The Neumann gap of a polyomino of 16 squares

· · A · · · B ·
C D E F · G H I
J · · K L M · ·
N · · O P · · ·

With ∂ψ/∂n = 0 on the boundary of these 16 unit squares, the continuum −∇² has λ₁ = 0. Bound λ₂. Does the Payne–Weinberger bound for convex regions survive?

Bounds are rounded outwards (lower ones down, upper ones up). Widths and ratios come from the printed bounds.

Let m be the mean of ψ on a square. Over adjacent pairs, Σ(m − m′)² ≤ ∫|∇ψ|², and the variance within the squares is at most ∫|∇ψ|²/π². Adding the variances between and within them gives 1/λ₂ ≤ 1/a + 1/π², where a is the gap of the squares' graph Laplacian.

Dropping OP leaves a tree. Join every pair of squares by its path. By Cauchy–Schwarz, 16/a is at most the largest total length of the paths through one link.

link | smaller side | sizes | each side's summed distances to it | total length
FK | ACDEFJN | 7, 9 | 17, 23 | 7×9 + 9×17 + 7×23 = 377
KL | BGHILMP | 7, 9 | 15, 25 | 7×9 + 9×15 + 7×25 = 373
EF | ACDEJN | 6, 10 | 11, 32 | 6×10 + 10×11 + 6×32 = 362
LM | BGHIM | 5, 11 | 9, 35 | 5×11 + 11×9 + 5×35 = 329
DE | CDJN | 4, 12 | 6, 43 | 4×12 + 12×6 + 4×43 = 292
GM | BGHI | 4, 12 | 5, 46 | 4×12 + 12×5 + 4×46 = 292
CD | CJN | 3, 13 | 3, 55 | 3×13 + 13×3 + 3×55 = 243
GH | BHI | 3, 13 | 2, 58 | 3×13 + 13×2 + 3×58 = 239
CJ | JN | 2, 14 | 1, 68 | 2×14 + 14×1 + 2×68 = 178
JN | N | 1, 15 | 0, 82 | 15 + 82 = 97
BH | B | 1, 15 | 0, 72 | 15 + 72 = 87
HI | I | 1, 15 | 0, 72 | 15 + 72 = 87
AE | A | 1, 15 | 0, 52 | 15 + 52 = 67
LP | P | 1, 15 | 0, 48 | 15 + 48 = 63
KO | O | 1, 15 | 0, 46 | 15 + 46 = 61

So a ≥ 16/377 and λ₂ ≥ 0.0422. The full Laplacian has the diagonal (1, 1, 2, 2, 3, 2, 2, 3, 1, 2, 3, 3, 2, 1, 2, 2). With 0.0594 taken off it, the pivots are 0.941, 0.941, 1.94, 1.43, 1.18, 1.09, 1.94, 1.36, 0.206, 1.04, 1.95, 2.43, 0.125, −0.092, 1.73, 0.0022. Only N's is negative, so a > 0.0594 and λ₂ ≥ 0.0590. From above, try a bilinear ψ with these corner values:

  ·   ·   9  10   ·   · −18 −18   ·
 19  17  11   7   3 −15 −17 −18 −19
 21  19  12   3  −2 −11 −14 −18 −19
 23  23   ·  −3  −5  −8 −12   ·   ·
 24  24   ·  −5  −6  −6   ·   ·   ·

Summed from A to P, ∫|∇ψ|² = (40 + 4 + 48 + 268 + 292 + 244 + 112 + 60 + 6 + 64 + 204 + 252 + 112 + 6 + 28 + 24)/6 = 294, ∫ψ² = (3094 + 11344 + 13020 + 7966 + 2590 + 394 + 7366 + 10128 + 12324 + 16672 + 210 + 1638 + 4612 + 19884 + 826 + 1416)/36 = 9457/3 and ∫ψ = 5/4. Without its mean, ψ gives λ₂ ≤ 0.0933. On triangles of diameter h, Crouzeix–Raviart elements with Liu's correction, and conforming linear ones, give these lower and upper bounds:

h | edges | lower | upper | width/upper | time
1 | 112 | 0.0691 | 0.0951 | 27% | 9 ms
1/2 | 416 | 0.0754 | 0.0859 | 12% | 20 ms
1/4 | 1600 | 0.0783 | 0.0825 | 5.1% | 40 ms
1/8 | 6272 | 0.0795 | 0.0812 | 2.1% | 0.2 s (also bounding λ₃ to λ₆)

The farthest corners are 8 apart across and 3 in height. For a convex region, Payne and Weinberger would give λ₂ ≥ π²/73 = 0.135. Here that is false: it is 1.66 times the upper bound 0.0812, and the bilinear trial state already refutes it.